Proving the ground-state spin of a complete bipartite graph of 3 and 5 sites as a site energy varies

The eight sites have one orbital each, and the 15 bonds are 3–4, 1–4, 1–5, 1–6, 1–7, 1–8, 2–4, 2–5, 2–6, 2–7, 2–8, 3–5, 3–6, 3–7 and 3–8. The Hamiltonian is H = −t Σ hᵢⱼ + U Σ nᵢ↑nᵢ↓, where hᵢⱼ = Σσ (c†ᵢσ cⱼσ + h.c.) hops along a bond. Here t = 1 and U = 4, so energies are in units of t.

Let H(λ) be this Hamiltonian with the energy of sites 2 and 3 raised by λ. E(S) is the finite model's lowest energy with six electrons and total spin S. Which spin is lowest at each point of 0 ≤ λ ≤ 1.5?

Lower bounds are rounded down, intervals where the spin is proved are rounded inwards, and those that contain a crossing outwards. Percentages come from the printed intervals.

Values on a grid prove nothing in between, but each E is a minimum of functions linear in λ, and so is concave. It therefore lies above the chord through any two lower bounds, between their points, and below the straight line ⟨H(λ)⟩ of any one trial state, whose slope is that state's occupation of the shifted sites. The lower bounds below come from verified Cholesky factorizations (the numbers of multiplets are 1176 for S = 0 and 420 for S = 2; 7.0 s in all), and the lines from the lowest state at each point, rounded upwards.

λ | E(0) ≥ | line above E(0) | E(2) ≥ | line above E(2) | other spins ≥
0 | −6.2432 | −6.2431 + 1.4054λ | −6.0954 | −6.0953 + 0.7817λ | −6.2280
0.1 | −6.1375 | −6.2422 + 1.0481λ | −6.0182 | −6.0944 + 0.7637λ | −6.1206
0.5 | −5.7341 | −6.2176 + 0.9672λ | −5.7268 | −6.0735 + 0.6936λ | −5.7092
0.54 | −5.6956 | −6.2132 + 0.9587λ | −5.6992 | −6.0699 + 0.6868λ | −5.6696
1.5 | −4.8827 | −5.9759 + 0.7289λ | −5.1150 | −5.9167 + 0.5346λ | −4.8742

The lines above E(2) from λ = 0.54 and 1.5 meet at λ ≈ 1.0066, at a height of −5.3786. The nearest rival chord, under E(0), is at −5.3005 there and clears both ends too, so S = 2 on that whole interval. Between λ = 0.1 and 0.5, the chord under E(2) minus the line −6.2422 + 1.0481λ above E(0) goes from 0.11919 to −0.00865, which gives S = 0 from 0.1 up to 0.472. Between λ = 0.54 and 0.5, the chord under E(0) minus the line −6.0699 + 0.6868λ above E(2) goes from 0.003428 to −0.0076, which gives S = 2 from 0.54 down to 0.528. The points were chosen one at a time, each near the middle of a long stretch that was still open. Using every interval's chords and the lines from its two ends, they decide this much:

point added | proved | share of the range left open
0 and 1.5 | S = 0 on (0, 0.03); S = 2 on (0.88, 1.5) | 57%
0.5 | S = 0 on (0, 0.04) and (0.15, 0.52); S = 2 on (0.55, 1.5) | 9.3%
0.1 | S = 0 on (0, 0.52); S = 2 on (0.55, 1.5) | 2.0%
0.54 | S = 0 on (0, 0.5262); S = 2 on (0.5276, 1.5) | 0.093%

The singlet and the quintet cross somewhere in 0.5262 ≤ λ ≤ 0.5276. At λ = 0.54 their lines' slopes are 0.9587 and 0.6868, so raising λ favours the quintet.